Proving the ground-state spin of a seven-site cluster with 10 bonds as a hopping varies

The seven sites have one orbital each, and the 10 bonds are 1–2–3–4–5, 6–7, 1–4, 2–4, 2–5, 2–7 and 4–6. The Hamiltonian is H = −t Σ hᵢⱼ + U Σ nᵢ↑nᵢ↓, where hᵢⱼ = Σσ (c†ᵢσ cⱼσ + h.c.) hops along a bond. Here t = 1 and U = 4, so energies are in units of t.

Let H(λ) be this Hamiltonian with the hopping on 2–7 and 4–6 multiplied by λ. E(S) is the finite model's lowest energy with six electrons and total spin S. Which spin is lowest at each point of 1 ≤ λ ≤ 2.4?

Lower bounds are rounded down, intervals where the spin is proved are rounded inwards, and those that contain a crossing outwards. Percentages come from the printed intervals.

Values on a grid prove nothing in between, but each E is a minimum of functions linear in λ, and so is concave. It therefore lies above the chord through any two lower bounds, between their points, and below the straight line ⟨H(λ)⟩ of any one trial state, whose slope is that state's hopping energy on the scaled bonds per unit λ. The lower bounds below come from verified Cholesky factorizations (the numbers of multiplets are 588 for S = 1 and 140 for S = 2; 0.9 s in all), and the lines from the lowest state at each point, rounded upwards.

λ | E(1) ≥ | line above E(1) | E(2) ≥ | line above E(2) | other spins ≥
1 | −5.7055 | −5.0669 − 0.6385λ | −5.4414 | −3.922 − 1.5192λ | −5.3403
1.3 | −5.9368 | −4.7296 − 0.9285λ | −5.9361 | −3.6342 − 1.7706λ | −5.7014
1.5 | −6.1528 | −4.264 − 1.2591λ | −6.3048 | −3.4346 − 1.9134λ | −5.9590
2 | −7.1309 | −2.4822 − 2.3242λ | −7.3372 | −2.9356 − 2.2007λ | −7.0284
2.35 | −8.1337 | −0.8493 − 3.0996λ | −8.1349 | −2.6091 − 2.3513λ | −8.0876
2.4 | −8.2897 | −0.7543 − 3.1396λ | −8.2530 | −2.5649 − 2.3699λ | −8.2456

The lines above E(2) from λ = 1.5 and 2 meet at λ ≈ 1.73686, at a height of −6.7579. The nearest rival chord, under E(1), is at −6.6161 there and clears both ends too, so S = 2 on that whole interval. Between λ = 1 and 1.3, the chord under E(2) minus the line −5.0669 − 0.6385λ above E(1) goes from 0.2640 to −0.03915, which gives S = 1 from 1 up to 1.261. Between λ = 2 and 2.35, the chord under E(1) minus the line −2.9356 − 2.2007λ above E(2) goes from 0.2061 to −0.026455, which gives S = 2 from 2 up to 2.310. The points were chosen one at a time, each near the middle of a long stretch that was still open. Using every interval's chords and the lines from its two ends, they decide this much:

point added | proved | share of the range left open
1 and 2.4 | S = 1 on (1, 1.19) and (2.37, 2.4) | 84%
2 | S = 1 on (1, 1.2) and (2.36, 2.4); S = 2 on (1.74, 2.32) | 41%
1.5 | S = 1 on (1, 1.24) and (2.36, 2.4); S = 2 on (1.36, 2.32) | 11%
1.3 | S = 1 on (1, 1.3) and (2.358, 2.4); S = 2 on (1.302, 2.329) | 2.2%
2.35 | S = 1 on (1, 1.3006) and (2.3521, 2.4); S = 2 on (1.3012, 2.3512) | 0.11%

The triplet and the quintet cross somewhere in 1.3006 ≤ λ ≤ 1.3012. At λ = 1.3 their lines' slopes are −0.9285 and −1.7706, so raising λ favours the quintet. The quintet and the triplet cross somewhere in 2.3512 ≤ λ ≤ 2.3521. At λ = 2.35 their lines' slopes are −2.3513 and −3.0996, so raising λ favours the triplet.